Bounds on ground-state correlations in the Hubbard model on the orthogonal-dimer chain at n = 1/4

Spin-½ electrons move on an infinite one-dimensional lattice with sites A, B, C and D in each cell. Each cell's bonds, with the far end's cell offset in brackets, are of three types:
  α (sides): A–B, A–C, B–D, C–D, with t = 1
  β (dimers): B–C, with t = 0.7
  γ (dimers): D–A(1), with t = 0.7
Each site has three bonds.

  H = −Σ_bonds t T_ij + Σ_sites U d_i,

with T_ij = Σ_σ (c†_iσ c_jσ + h.c.), n_i = n_i↑ + n_i↓ and d_i = n_i↑ n_i↓. Here U = 5. There are n = 1/4 electrons per site, or 1 per cell, and e is the ground-state energy per site. What can be proved about ⟨d(A0)⟩ and ⟨T(A0,B0)⟩ and about other local means, in any ground state averaged over the translations and point symmetries of H? Sites are named by position, so B1 is site B of cell 1.

Bounds and proved ranges are rounded outwards (lower ends down, upper ends up), and a tiny safety margin can shift even round values. Percentages and ratios come from the printed numbers.

Averaging also over spin rotations changes none of the means bounded here. The state's expectation values (moments) have the given density, and obey four more kinds of constraint. Minimizing and maximizing a mean over all symmetric moments that do so is a semidefinite program, whose dual certifies the range.

Positivity: ⟨O†O⟩ ≥ 0 for every O on one bond, and for all linear combinations of the following. Operators are taken from windows: those of radius 0 to 2, counted in bonds, around the sites A0 B0 hold 2, 5 and 8 sites. The largest supplies c_i; b_i. That of radius 1 supplies S_i; {n_i, n_i²}; c_i c_i; c†_i c_j; c_i c_j; ñ_i c_j; S_i c_j; c†_i c_j c_j; S_i S_j; S_i c_l. Here a pair i, j is a bond; l is two bonds from i; ñ_i = n_i − 1; b_iσ = (2n_i,−σ − 1)c_iσ; S is the spin. Adjoints and all spin components are included. Positivity is also imposed for all O on the sites B0 C0 D0 A1. These involve 810 moments and give e ≥ −0.6412.

Energy: a ground state lies below every trial state. Uncorrelated sites, filled at random so as to minimize just the on-site terms, have energy 0. A Hartree–Fock state in a doubled cell (local spins up to 0.13, hardly any net spin) gives e ≤ −0.6142. Matrix-product states of bond dimension 16 and 40 give e ≤ −0.6236 and −0.6238. So the moments' energy is held below −0.6238.

Stationarity: ⟨[H, O]⟩ = 0 for every number-conserving O. A search among O of low degree gave 30 independent equations with no new moments. Of five simple examples, the three most violated without stationarity follow. We write P_ij = c†_i↑ c†_i↓ c_j↓ c_j↑ + h.c., X_ij = Σ_σ (c†_iσ c_jσ + h.c.) n_i,−σ, Y_ij = Σ_σ (c†_iσ c_jσ + h.c.)(n_i,−σ − n_j,−σ)², S_ij = ½ c†_i σ c_j + h.c. (σ being the Pauli matrices) and R_kij = c†_k↑ c†_k↓ (c_i↓ c_j↑ + c_j↓ c_i↑) + h.c.
O = Σ_σ n_i,−σ c†_iσ c_jσ − h.c., with i = A1, j = D0, gives after merging equivalent terms
  2.8⟨d(D0)⟩ + 2⟨X(A1,B0)⟩ − 0.7⟨n(D0) n(A1)⟩ + 2.8⟨S(D0)·S(A1)⟩ + 1.4⟨P(D0,A1)⟩ + 2.5⟨Y(D0,A1)⟩ − ⟨n(A1) T(D0,B1)⟩ + 4⟨S(A1)·S(D0,B1)⟩ + 2⟨R(A1,D0,B1)⟩ = 0.
From the best trial state's unrounded means these terms are about 0.01, 0.05, −0.03, −0.06, 0.01, 0.11, −0.03, −0.11 and 0.05, which cancel to two decimals. Without stationarity, the moments found at the lowest and highest ⟨d(A0)⟩ make it −0.16 and 0.32.
O = Σ_σ n_i,−σ c†_iσ c_jσ − h.c., with i = A1, j = B1, gives after merging equivalent terms
  4⟨d(A1)⟩ − ⟨n(A1) n(B1)⟩ + 4⟨S(A1)·S(B1)⟩ + 2⟨P(A1,B1)⟩ + 3.2⟨X(A1,B1)⟩ − 2.5⟨X(B1,A1)⟩ + 2.5⟨Y(A1,B1)⟩ + ⟨X(A1,D1)⟩ − 0.5⟨n(A1) T(B1,C1)⟩ + 2⟨S(A1)·S(B1,C1)⟩ + ⟨R(A1,B1,C1)⟩ − 0.35⟨n(A1) T(D0,B1)⟩ + 1.4⟨S(A1)·S(D0,B1)⟩ + 0.7⟨R(A1,D0,B1)⟩ = 0.
From the best trial state's unrounded means these terms are about 0.009, −0.013, −0.035, 0.007, 0.046, −0.030, 0.066, 0.015, −0.013, −0.035, 0.012, −0.009, −0.037 and 0.017, which cancel to three decimals. Without stationarity, the moments found at the lowest and highest ⟨d(A0)⟩ make it −0.11 and 0.24.
O = Σ_σ c†_iσ c_jσ − h.c., with i = B1, j = A1, gives after merging equivalent terms
  −2⟨n(A1)⟩ + 2⟨n(B1)⟩ − 0.7⟨T(A1,B1)⟩ − 5⟨X(A1,B1)⟩ + 5⟨X(B1,A1)⟩ − ⟨T(A1,D1)⟩ + ⟨T(B1,C1)⟩ + 0.7⟨T(D0,B1)⟩ = 0.
From the best trial state's unrounded means these terms are about −0.47, 0.53, −0.34, −0.07, 0.06, −0.43, 0.53 and 0.19, which cancel to two decimals. Without stationarity, the moments found at the lowest and highest ⟨d(A0)⟩ make it 0.11 and −0.24.

Stability: the state is a ground state of H − μN for some chemical potential μ, so ⟨O†[H − μN, O]⟩ ≥ 0. This is imposed for linear combinations of one-site operators from the window of radius 1. Since μ is unknown, they have to conserve N. For Hermitian O it is the sum rule ⟨[O, [H, O]]⟩ ≥ 0:
  O = d(A1) gives 2⟨X(A1,B1)⟩ + 0.7⟨X(D0,A1)⟩ ≥ 0;
  O = n(A1) gives 2⟨T(A1,B1)⟩ + 0.7⟨T(D0,A1)⟩ ≥ 0.

The table has the proved ranges as constraints are added, and then as some are weakened again.
constraints | ⟨d(A0)⟩ | ⟨T(A0,B0)⟩ | seconds
single bonds and energy | 0.0000 to 0.0160 | 0.4487 to 0.5001 | <0.1
positivity and energy | 0.0000 to 0.0136 | 0.4568 to 0.5001 | 5
+ stationarity | 0.0002 to 0.0068 | 0.4672 to 0.4914 | 5
+ stability | 0.0002 to 0.0068 | 0.4672 to 0.4914 | 5
all four, with the mean-field ceiling −0.6142 | 0.0000 to 0.0086 | 0.4555 to 0.4914 | 5
no energy ceiling | 0.0000 to 0.1674 | −0.0001 to 0.4914 | 4
no energy ceiling and no stability | 0.0000 to 0.2270 | −0.4872 to 0.4914 | 5
For ⟨d(A0)⟩, stationarity narrows the range by 51%. With no ceiling it is 25 times as wide, and there stability cuts 26% of the range. For ⟨T(A0,B0)⟩, stationarity narrows the range by 44%. With no ceiling it is 20 times as wide, and there stability cuts 50% of the range.

With all constraints, the proved ranges are these, beside uncertified values.
mean | bonds apart | proved range | best trial state | mean field
⟨n(A0)⟩ | 0 | 0.224 to 0.260 | 0.233 | 0.222
⟨n(B0)⟩ | 0 | 0.240 to 0.276 | 0.267 | 0.278
⟨d(A0)⟩ | 0 | 0.0002 to 0.0068 | 0.0022 | 0.0031
⟨d(B0)⟩ | 0 | 0.0001 to 0.0063 | 0.0016 | 0.0013
⟨T(A0,B0)⟩ | 1 | 0.4672 to 0.4914 | 0.4860 | 0.4896
⟨T(D0,A1)⟩ | 1 | 0.243 to 0.504 | 0.313 | 0.219
⟨T(B0,C0)⟩ | 1 | 0.465 to 0.550 | 0.530 | 0.557
⟨S(D0)·S(A1)⟩ | 1 | −0.047 to 0.009 | −0.020 | −0.014
⟨S(B0)·S(C0)⟩ | 1 | −0.030 to 0.001 | −0.008 | −0.002
⟨S(A0)·S(B0)⟩ | 1 | −0.027 to 0.000 | −0.009 | −0.003
⟨S(D0)·S(B1)⟩ | 2 | −0.051 to 0.012 | −0.024 | −0.015
⟨n(A0) n(B0)⟩ | 1 | 0.004 to 0.037 | 0.013 | 0.005
⟨n(B0) n(C0)⟩ | 1 | 0.000 to 0.040 | 0.010 | 0.003
⟨n(D0) n(A1)⟩ | 1 | 0.007 to 0.067 | 0.041 | 0.043
⟨P(A0,B0)⟩ | 1 | −0.001 to 0.012 | 0.003 | 0.003
⟨P(D0,A1)⟩ | 1 | −0.004 to 0.014 | 0.004 | 0.006

The sign of the spin correlation is left open for ⟨S(D0)·S(A1)⟩, ⟨S(B0)·S(C0)⟩, ⟨S(A0)·S(B0)⟩ and ⟨S(D0)·S(B1)⟩. The ranges exclude the mean-field value of ⟨n(A0)⟩, ⟨n(B0)⟩, ⟨T(D0,A1)⟩ and ⟨T(B0,C0)⟩. The energy itself is known to 2.8% of the 0.6238 gained over the uncorrelated sites: −0.6412 ≤ e ≤ −0.6238.